Free energy of a spin-1/2 Heisenberg cluster of seven sites

Quantum spins a, b, c, d, e, f, g of size 1/2 have H = ΣJ S·S′ = a·d + a·e + b·c + b·d + b·e + c·g + f·g. With ħ and Boltzmann's constant 1, bound F = −T ln Z at T = 1/2.

Bounds are rounded outwards (lower ones down, upper ones up), and the gaps between them come from the printed numbers.

There are 2⁷ = 128 states. With X = S(S + 1) = 3/4, the means mₙ of Hⁿ over them are m₁ = 0, m₂ = ΣJ²XX′/3 = (7×(3/4)²)/3 = 21/16 and, with no triangles, m₃ = −ΣJ³XX′/6 = −(7×(3/4)²)/6 = −21/32. Exact integer traces give the next ones as 1161/256, −1635/256, 103821/4096, −469371/8192.

Adding angular momenta, a·(d + e) ≥ −1, b·(c + d + e) ≥ −5/4 and g·(c + f) ≥ −1, so H ≥ −13/4. Parallel spins give the ceiling 7/4.

Z/128 is the mean over the spectrum of φ(x) = exp(−2x), whose derivatives alternate in sign. A Gauss, Radau or Lobatto rule replaces the spectrum by a few weighted nodes with the same first K moments. It fixes none, one or both of those two ends as nodes, and the others are the roots of an orthogonal polynomial. By Hermite's remainder it overestimates Z if it has a node at −13/4, and otherwise underestimates it.
K = 2: Radau gives (21/190) φ(−13/4) + (169/190) φ(21/52) ≈ 73.52 + 0.40, so F ≥ −4.578.
   Radau gives (7/10) φ(−3/4) + (3/10) φ(7/4) ≈ 3.137 + 0.009, so F ≤ −2.999.
K = 3: Lobatto gives (63/1180) φ(−13/4) + 0.7234 φ(−3/10) + (183/820) φ(7/4) ≈ 35.51 + 1.32 + 0.01, so F ≥ −4.230.
   Gauss, from the roots of 16x² + 8x − 21, gives 0.3933996 φ((−1 − √22)/4) + 0.6066 φ((−1 + √22)/4) ≈ 6.768 + 0.096, so F ≤ −3.389.
K = 4: Radau, from the roots of 6832x² − 2096x − 6741, gives 0.03082 φ(−13/4) + 0.5087 φ(−0.8517) + 0.4605 φ(1.158) ≈ 20.50 + 2.79 + 0.05, so F ≥ −4.002.
   Radau, from the roots of 336x² + 592x − 123, gives 0.20753 φ(−1.950) + 0.62872 φ(0.1878) + (159/971) φ(7/4) ≈ 10.25 + 0.43 + 0.005, so F ≤ −3.610.
K = 5: Lobatto, from the roots of 84112x² + 71064x − 53931, gives 0.020129 φ(−13/4) + 0.31974 φ(−1.328) + 0.5250 φ(0.4829) + 0.13510 φ(7/4) ≈ 13.39 + 4.55 + 0.20 + 0.004, so F ≥ −3.876.
   Gauss, from the roots of x³ + 1.311x² − 2.800x − 1.065, gives 0.1175 φ(−2.320) + 0.5434 φ(−0.3402) + 0.3391 φ(1.349) ≈ 12.17 + 1.07 + 0.02, so F ≤ −3.718.
K = 6: Radau, from the roots of x³ + 0.084541x² − 2.4233x + 0.14558, gives 0.015728 φ(−13/4) + 0.2200 φ(−1.628) + 0.50905 φ(0.06029) + 0.25524 φ(1.483) ≈ 10.46 + 5.71 + 0.45 + 0.01, so F ≥ −3.832.
   Radau, from the roots of x³ + 2.85199x² − 0.0851880x − 1.62885, gives 0.062315 φ(−2.6526) + 0.3845 φ(−0.8896) + 0.4348 φ(0.6902) + 0.1184 φ(7/4) ≈ 12.55 + 2.28 + 0.11 + 0.004, so F ≤ −3.778.

Twenty traces took <0.01 s. Gaps are relative to −T ln 128 − F, which is 1.38 at the last row's midpoint, and K = 11 is skipped.
K | F ≥ | F ≤ | gap
6 | −3.832 | −3.778 | 3.9%
7 | −3.815 | −3.797 | 1.3%
8 | −3.8094 | −3.8050 | 0.32%
9 | −3.8080 | −3.8068 | 0.087%
10 | −3.80750 | −3.80725 | 0.018%
12 | −3.8073394 | −3.8073318 | 0.00055%
13 | −3.8073348 | −3.8073335 | 9.4×10⁻⁵%
For the lower bound at K = 6, the bond-by-bond floor −21/4 gives −4.102, and the floor −3.15 from a certified diagonalization gives −3.824.

The susceptibility has χT = tr M²e^(−H/T)/Z, with M = ΣSᶻ. The same rules bound that trace, on the spectrum weighted by M², and it is divided by the opposite bound on Z. The mean of M² over all states is ΣX/3 = 7/4, that of M²H is (2/9)ΣJXX′ = 7/8, and higher powers of H give 151/64, 119/64, 6407/1024, 7457/2048. With K = 12:
T | F ≥ | F ≤ | χT ≥ | χT ≤
2 | −10.056 | −10.055 | 1.329 | 1.330
1 | −5.576 | −5.575 | 0.974 | 0.975
1/2 | −3.808 | −3.807 | 0.528 | 0.529
1/4 | −3.341 | −3.339 | 0.279 | 0.285
1/8 | −3.25 | −3.22 | 0.21 | 0.32